LiB⁷⁺ at a bond length of 1: a moment bootstrap for the energy, and which identities to add

An electron moves around two fixed nuclei on the z axis: A, of charge 5, at z = −0.5, and B, of charge 3, at z = 0.5. The boron nucleus is A, not B. The electron's distances are a from A and b from B. E is the ground-state energy. In atomic units, without the constant Coulomb energy between A and B,
  H = −∇²/2 + V, with V = −5/a − 3/b.
A large variational calculation gives E ≈ −15.5477 (computed), and the continuum starts at 0. The task is to prove a lower bound without a basis set.

The configurations are |a − b| ≤ 1 ≤ a + b. Let c = (a² + b² − 1)/(2ab), the cosine of the angle between the directions to A and B. The lowest state is unique and has no nodes, so it is a function of a and b. With Δ = ∇²,
  |∇a|² = 1, |∇b|² = 1, ∇a·∇b = c, Δa = 2/a, Δb = 2/b.

Let ψ be the lowest state, ⟨X⟩ the mean of X with weight |ψ|², and g = ∇ ln ψ. For any function f, ⟨f(H − E)⟩ = 0, which after integrating by parts reads
  ⟨f|g|²/2 + f(V − E) − Δf/4⟩ = 0.
For any vector field Y, integrating by parts gives
  ⟨Y·g + div Y/2⟩ = 0,
where div(h∇v) = ∇h·∇v + hΔv. Here Y and ∇f must stay bounded near the charges, have no jumps, and grow at most like a power, so that no boundary term is left. The bootstrap keeps a few of these identities, forgets that they come from a wave function, and allows any probability distribution of the configuration and of g that satisfies them. The bound is the lowest energy of any allowed distribution. An identity that this distribution already satisfies can't improve it alone. One that it violates may not either, if other distributions tie with it. To prove a bound, add the identities with multipliers, so that f and Y become sums. Completing the square in g gives
  ⟨f(V − E) − Δf/4 + div Y/2 − |Y|²/(2f)⟩ ≤ 0, provided that f ≥ 0.
So if the function in these brackets is nowhere negative with E₀ in place of E, then (E − E₀)⟨f⟩ ≥ 0, and E ≥ E₀. “Proved” means that this was verified rigorously for all configurations by Bernstein subdivision. Proved bounds are rounded down, and the gaps and their percentages come from the bounds and E as printed. Limits are for ε → 0⁺, and a vanishing probability can still add to a mean that is large there. The distributions are rounded, so they meet even the kept identities only to within about 3% of their terms.

Each round scans a list of 19 simple identities for single additions, taking each f with its matching Y. It also looks for groups, by adding all the identities up to some degree and, if they gain, dropping the least useful in turn. It sets aside additions that gain too little, are numerically doubtful, or would bring more than 6 new identities or 17 in all. Of the rest it keeps the one with the largest estimate of ln(old gap/new gap)/(n + 1), even if another has a better bound. Here n is the number of identities added, and the gap is to the computed E. Any other additions shown are picked afterwards, and only if their bounds are worse and don't nearly tie. The tests on the distributions also come afterwards, and play no part in the choice.

Start with (1), (2) and (3):
  (1) f = 1: ⟨|g|²⟩/2 − 5⟨1/a⟩ − 3⟨1/b⟩ − E = 0.
  (2) Y = ∇a: ⟨∇a·g⟩ + ⟨1/a⟩ = 0.
  (3) Y = ∇b: ⟨∇b·g⟩ + ⟨1/b⟩ = 0.
With f = 1 and Y = 5∇a + 3∇b, E ≥ −32 is proved, which leaves a gap of 16 to the computed E.
The allowed distribution with the lowest energy is about this one (computed), which no wave function has:
  probability 1 at a = 0.5, b = 1.5 (on the axis, on the side of A), with g = −5∇a − 3∇b
  probability 7.3ε at a = 1 + ε, b = ε (at B), with g = −5∇a − 3∇b
  probability 6ε at a = ε, b = 1 + ε (at A), with g = −5∇a − 3∇b

Round 1. Some of the candidate identities, tested on this distribution with E = −32:
  (4) f = a³: ⟨a³|g|²⟩/2 − 3⟨a⟩ − 3⟨a³/b⟩ − 5⟨a²⟩ − E⟨a³⟩ = 0.
    Here the left side is 4.0 − 1.5 − 22.2 − 1.3 + 4.0 ≈ −17.0.
  (5) Y = a³∇a: ⟨a³∇a·g⟩ + 5⟨a²⟩/2 = 0.
    Here the left side is −1.00 + 0.63 ≈ −0.37.
  (6) Y = a³∇b: ⟨a³∇b·g⟩ + ⟨a³/b⟩ + 3⟨a²c⟩/2 = 0.
    Here the left side is −1.00 + 7.38 + 0.38 ≈ 6.76.
  (7) f = a: ⟨a|g|²⟩/2 − ⟨1/a⟩/2 − 5 − 3⟨a/b⟩ − E⟨a⟩ = 0.
    Here the left side is 16.0 − 4.0 − 5.0 − 22.9 + 16.0 ≈ 0.1.
  (8) Y = a∇a: ⟨a∇a·g⟩ + 3/2 = 0.
    Here the left side is −4.00 + 1.50 ≈ −2.50.
  (9) Y = a∇b: ⟨a∇b·g⟩ + ⟨a/b⟩ + ⟨c⟩/2 = 0.
    Here the left side is −4.00 + 7.63 + 0.50 ≈ 4.13.
Adding identities to those kept so far would give (computed):
  (4), (5) and (6): E ≥ −16.1
  (7), (8) and (9): E ≥ −17.4
Keep (4), (5) and (6). Leaving one of them out would give, for example (computed):
  (4) and (5) alone: no gain (meaning under about 1% of what is left to gain)
With f = 1 + 0.39a³ and Y = (5.02 − 2a³)∇a + (0.195 + 4a³)∇b, E ≥ −16.09 is proved, which leaves a gap of 0.54.

Round 2. Some of the candidate identities:
  (10) f = b: ⟨b|g|²⟩/2 − ⟨1/b⟩/2 − 3 − 5⟨b/a⟩ − E⟨b⟩ = 0.
  (11) Y = b∇a: ⟨b∇a·g⟩ + ⟨b/a⟩ + ⟨c⟩/2 = 0.
Adding identities to those kept so far would give (computed):
  (8): E ≥ −16.04
  (9) and (10): E ≥ −15.71
  (11): E ≥ −16.02
  (7), (8) and (9): E ≥ −15.86
Keep (9) and (10). Leaving one of them out would give, for example (computed):
  (9) alone: E ≥ −15.96
  (10) alone: E ≥ −16.03
With f = 1 + 0.14b + 0.25a³ and Y = (5.701 − 1.6a³)∇a + (0.028 + 1.2a + 2.6a³)∇b, E ≥ −15.716 is proved, which leaves a gap of 0.17.
The allowed distribution with the lowest energy is about this one (computed), which no wave function has:
  probability 0.752 at a = 0.416, b = 1.082 (on the side of A), with g = −4.78∇a − 0.61∇b
  probability 0.2 at a = 0.3, b = 0.7 (between A and B, on the side of A), with g = −5.12∇a − 0.41∇b
  probability 0.035 at a = 0.014, b = 1.014 (on the axis, on the side of A), with g = −4.99∇a − 0.039∇b
  probability 0.011 at a = 1.4, b = 1 (on the side of B), with g = −0.72∇a − 4.84∇b
  probability 0.002 at a = 1.02, b = 0.02 (on the axis, on the side of B), with g = −3.16∇a − 3.16∇b

Round 3. Some of the candidate identities, tested on this distribution with E = −15.716:
  (8) as above.
    Here the left side is −1.93 + 1.50 ≈ −0.43.
  (12) f = a²: ⟨a²|g|²⟩/2 − 3/2 − 3⟨a²/b⟩ − 5⟨a⟩ − E⟨a²⟩ = 0.
    Here the left side is 2.21 − 1.50 − 0.81 − 1.95 + 2.70 ≈ 0.65.
  (13) Y = a²∇a: ⟨a²∇a·g⟩ + 2⟨a⟩ = 0.
    Here the left side is −0.839 + 0.782 ≈ −0.057.
  (14) Y = a²∇b: ⟨a²∇b·g⟩ + ⟨a²/b⟩ + ⟨ac⟩ = 0.
    Here the left side is −0.361 + 0.272 + 0.073 ≈ −0.016.
  (11) as above.
    Here the left side is −4.96 + 4.97 + 0.07 ≈ 0.08.
Adding identities to those kept so far would give (computed):
  (8): E ≥ −15.669
  (12), (13) and (14): E ≥ −15.680
  (11): E ≥ −15.681
  (8) and (11): E ≥ −15.626
Keep (8) and (11). With f = 1 + 0.66b + 0.057a³ and Y = (5.309 − 0.26a + 3b − 2.2a³)∇a + (0.376 + 1.3a + 1.94a³)∇b, E ≥ −15.629 is proved, which leaves a gap of 0.081.
The allowed distribution with the lowest energy is about this one (computed), which no wave function has:
  probability 0.602 at a = 0.27, b = 0.86 (on the side of A), with g = −4.96∇a − 0.49∇b
  probability 0.19 at a = 0.51, b = 1.51 (on the axis, on the side of A), with g = −4.7∇a − 0.65∇b
  probability 0.17 at a = 0.074, b = 1.074 (on the axis, on the side of A), with g = −4.98∇a − 0.28∇b
  probability 0.038 at a = 1.04, b = 0.23 (on the side of B), with g = −2.68∇a − 3.22∇b

Round 4. Some of the candidate identities, tested on this distribution with E = −15.629:
  (15) Y = b∇b: ⟨b∇b·g⟩ + 3/2 = 0.
    Here the left side is −1.75 + 1.50 ≈ −0.25.
  (16) Y = b²∇b: ⟨b²∇b·g⟩ + 2⟨b⟩ = 0.
    Here the left side is −2.68 + 1.99 ≈ −0.69.
  (17) f = ab: ⟨ab|g|²⟩/2 − ⟨a/b⟩/2 − ⟨b/a⟩/2 − 3⟨a⟩ − 5⟨b⟩ − ⟨c⟩/2 − E⟨ab⟩ = 0.
    Here the left side is 3.98 − 0.22 − 2.48 − 0.93 − 4.98 − 0.06 + 4.82 ≈ 0.13.
  (18) Y = ab∇b: ⟨ab∇b·g⟩ + 3⟨a⟩/2 + ⟨bc⟩/2 = 0.
    Here the left side is −0.679 + 0.467 + 0.131 ≈ −0.081.
  (13) as above.
    Here the left side is −0.626 + 0.623 ≈ −0.003.
  (12) as above.
    Here the left side is 1.68 − 1.50 − 0.79 − 1.56 + 2.12 ≈ −0.05.
  (19) Y = ab∇a: ⟨ab∇a·g⟩ + 3⟨b⟩/2 + ⟨ac⟩/2 = 0.
    Here the left side is −1.55 + 1.49 + 0.03 ≈ −0.03.
Adding identities to those kept so far would give (computed):
  (13): no gain
  (19): E ≥ −15.625
  (12), (15), (16), (17) and (18): E ≥ −15.597
  (17), (18) and (19): E ≥ −15.618
Keep (12), (15), (16), (17) and (18). Leaving one of them out would give, for example (computed):
  (15), (16), (17) and (18) alone: E ≥ −15.618
  (12), (15), (16) and (17) alone: E ≥ −15.611
With f = 1 + 0.407b − 0.3a² + 0.08ab + 0.21a³ and Y = (4.0935 − 0.34a + 3b − 1.5a³)∇a + (0.612 + 0.66a − 0.27b − 0.7ab + 0.12b² + 1.89a³)∇b, E ≥ −15.599 is proved, which leaves a gap of 0.051.
The allowed distribution with the lowest energy is left out, because once rounded it would make an addition that gains look useless.

Round 5. Adding identities to those kept so far would give (computed):
  (13) and (19): E ≥ −15.587
  (13): E ≥ −15.593
  (7): E ≥ −15.595
  (19): no gain
Keep (13) and (19). With f = 1 + 0.012b − 1.1a² + 0.36ab + 0.65322a³ and Y = (4.4492 − 1.27a + 0.8b − 4a² + 1.7ab + 1.9a³)∇a + (0.3029 + 0.88a − 0.23b − 0.6ab + 0.1b² + 0.97a³)∇b, E ≥ −15.59 is proved, which leaves a gap of 0.042.

With 17 identities, the gap is 0.26% of the first one, and 0.27% of the binding energy.